Weighted Anderson clusters for a spin-(½, ½, 1) Heisenberg strip with three sites, one triangle and one square per cell

Each cell n ∈ ℤ has spins aₙ, bₙ and cₙ of lengths ½, ½ and 1 (ħ = 1), and

H = Σₙ [aₙ·bₙ + aₙ·cₙ + cₙ·aₙ₊₁ + 0.75 (aₙ·aₙ₊₁ + bₙ·bₙ₊₁)].

Bound the ground-state energy per cell, e, by sharing each coupling among its copies in a finite cluster, equally and then optimally.

Gaps come from the printed, rounded bounds.

If the translates of K add up to H, then e is at least K's lowest level. All bounds are verified and rounded outwards. On the consecutive sites a₁, b₁, c₁, a₂, b₂ (written a₁…b₂), equal shares give

K = (1/2) (a₁·b₁ + a₂·b₂) + a₁·c₁ + c₁·a₂ + (3/4) (a₁·a₂ + b₁·b₂).

For total spin 0, with a₁ + b₁ and a₁ + b₁ + c₁ of lengths (1, 0), (0, 1) or (1, 1), the matrix is [[−5/4, 3/8, √2/2], [3/8, −5/4, −√2/2], [√2/2, −√2/2, −9/8]]. The sectors of K begin at −(11 + 2√17)/8 ≈ −2.406 for total spin 0 (3 multiplets), −1.792 for 1 (6), −0.526 for 2 (4) and 1.625 for 3 (1). So e ≥ −2.406.

On a₁…c₂, equal shares give

K = (1/2) (a₁·b₁ + a₂·b₂ + a₁·c₁ + a₂·c₂) + c₁·a₂ + (3/4) (a₁·a₂ + b₁·b₂).

The sectors of K begin at −1.453 for total spin 0 (6 multiplets), −2.052 for 1 (13), −1.849 for 2 (11), −0.913 for 3 (5) and 1.625 for 4 (1). So e ≥ −2.052.

The lowest multiplet has ⟨a₁·b₁⟩ = −0.13 and ⟨a₂·b₂⟩ = −0.05; ⟨a₁·c₁⟩ = −0.96 and ⟨a₂·c₂⟩ = −0.53. To first order, moving part of a positive coupling to a copy with a higher mean raises the level. Optimizing and rounding gives

K = 0.36 a₁·b₁ + 0.64 a₂·b₂ + 0.32 a₁·c₁ + 0.68 a₂·c₂ + c₁·a₂ + 0.75 a₁·a₂ + 0.75 b₁·b₂.

The sectors of K begin at −1.434 for total spin 0, −1.983 for 1, −1.987 for 2, −1.177 for 3 and 1.625 for 4. So e ≥ −1.987. This cluster's −1.985 in the table below uses the shares before rounding.

Matrix-product states of bond dimension χ give e ≤ −1.597 (χ = 2), −1.714 (χ = 4), −1.727 (χ = 8), −1.732 (χ = 16) and −1.733 (χ = 32 to 48). For 10 of the 18 clusters tried, picked by their results, the table has the lower bound with equal shares, that level's total spin, and the bound with optimized shares. A gap is the distance to −1.733 as a fraction of |e| ≈ 1.733.

cluster | spins | states | equal shares | total spin | gap | optimized | gap | time
a₁…b₂ | 5 | 48 | −2.406 | 0 | 39% | −2.406 | 39% | 0.01 s
a₁…c₂ | 6 | 144 | −2.052 | 1 | 18% | −1.985 | 15% | 0.03 s
b₁…b₃ | 7 | 288 | −1.982 | 3/2 | 14% | −1.883 | 8.7% | 0.06 s
a₁…b₃ | 8 | 576 | −2.006 | 1 | 16% | −1.839 | 6.1% | 0.05 s
b₁…c₃ | 8 | 864 | −1.895 | 3/2 | 9.3% | −1.836 | 5.9% | 0.1 s
c₁…a₄ | 8 | 864 | −2.057 | 3/2 | 19% | −1.952 | 13% | 0.1 s
b₁…a₄ | 9 | 1728 | −1.928 | 2 | 11% | −1.813 | 4.6% | 0.2 s
b₁…b₄ | 10 | 3456 | −1.905 | 3/2 | 9.9% | −1.802 | 4.0% | 0.4 s
b₁…c₄ | 11 | 10368 | −1.856 | 5/2 | 7.1% | −1.798 | 3.8% | 2 s
a₁…b₄ | 11 | 6912 | −1.926 | 1 | 11% | −1.787 | 3.1% | 0.7 s

So −1.787 ≤ e ≤ −1.733. The lower bound comes from the row a₁…b₄, by a separate certificate that is not printed. Optimized, b₁…c₃ already beats the −1.856 of eleven spins with equal shares. The cluster c₁…a₄, which cuts a₁·c₁, a₁·a₂, b₁·b₂ on the left and a₄·b₄, a₄·c₄, a₄·a₅, b₃·b₄ on the right, leaves an optimized gap of 0.219, which is 2.1 times the 0.103 of b₁…c₃, which cuts a₁·b₁, a₁·c₁, a₁·a₂, b₀·b₁ on the left and c₃·a₄, a₃·a₄, b₃·b₄ on the right. On b₁…a₄ optimizing gains 0.115. With the rest kept equal, reweighting aₙ·bₙ, aₙ·cₙ and cₙ·aₙ₊₁ alone recovers 92% of the unrounded gain; aₙ·aₙ₊₁ and bₙ·bₙ₊₁ alone, 34% (separate gains need not add up).

On a₁…b₄, the rounded shares below, listed from left to right, prove e ≥ −1.790. This cluster's −1.787 in the table above uses the shares before rounding. At the optimum, some state of the lowest level gives all copies of a term one mean. The means are uncertified.

term | copies' means at equal shares | new shares | common mean at the optimum | trial state
aₙ·bₙ | −0.14, −0.08, −0.08, −0.14 | 0.05, 0.45, 0.45, 0.05 | −0.170 | −0.155
aₙ·cₙ | −0.95, −0.70, −0.65 | 0.1, 0.48, 0.42 | −0.685 | −0.682
cₙ·aₙ₊₁ | −0.65, −0.70, −0.95 | 0.42, 0.48, 0.1 | −0.685 | −0.682
aₙ·aₙ₊₁ | 0.15, 0.13, 0.15 | 0.23, 0.29, 0.23 | 0.121 | 0.119
bₙ·bₙ₊₁ | −0.63, −0.28, −0.63 | 0.18, 0.39, 0.18 | −0.449 | −0.404

Periodic rings have the uncertified energies per cell −1.6512 for 3 cells (above [−1.787, −1.733]) and −1.7584 for 4 (inside).

With coupling J on aₙ·aₙ₊₁ and bₙ·bₙ₊₁, the cluster a₁…c₂ has these rounded best shares. The upper bounds use χ ≤ 16.

J | equal-share bound | shares of aₙ·bₙ | aₙ·cₙ | e ≥ | e ≤
0.375 | −1.860 | 0.3, 0.7 | 0.25, 0.75 | −1.778 | −1.636
1.125 | −2.256 | 0.4, 0.6 | 0.45, 0.55 | −2.236 | −1.846
1.5 | −2.634 | 0.4, 0.6 | 0.6, 0.4 | −2.544 | −1.980
2.25 | −3.623 | 0.5, 0.5 | 1, 0 | −3.426 | −2.367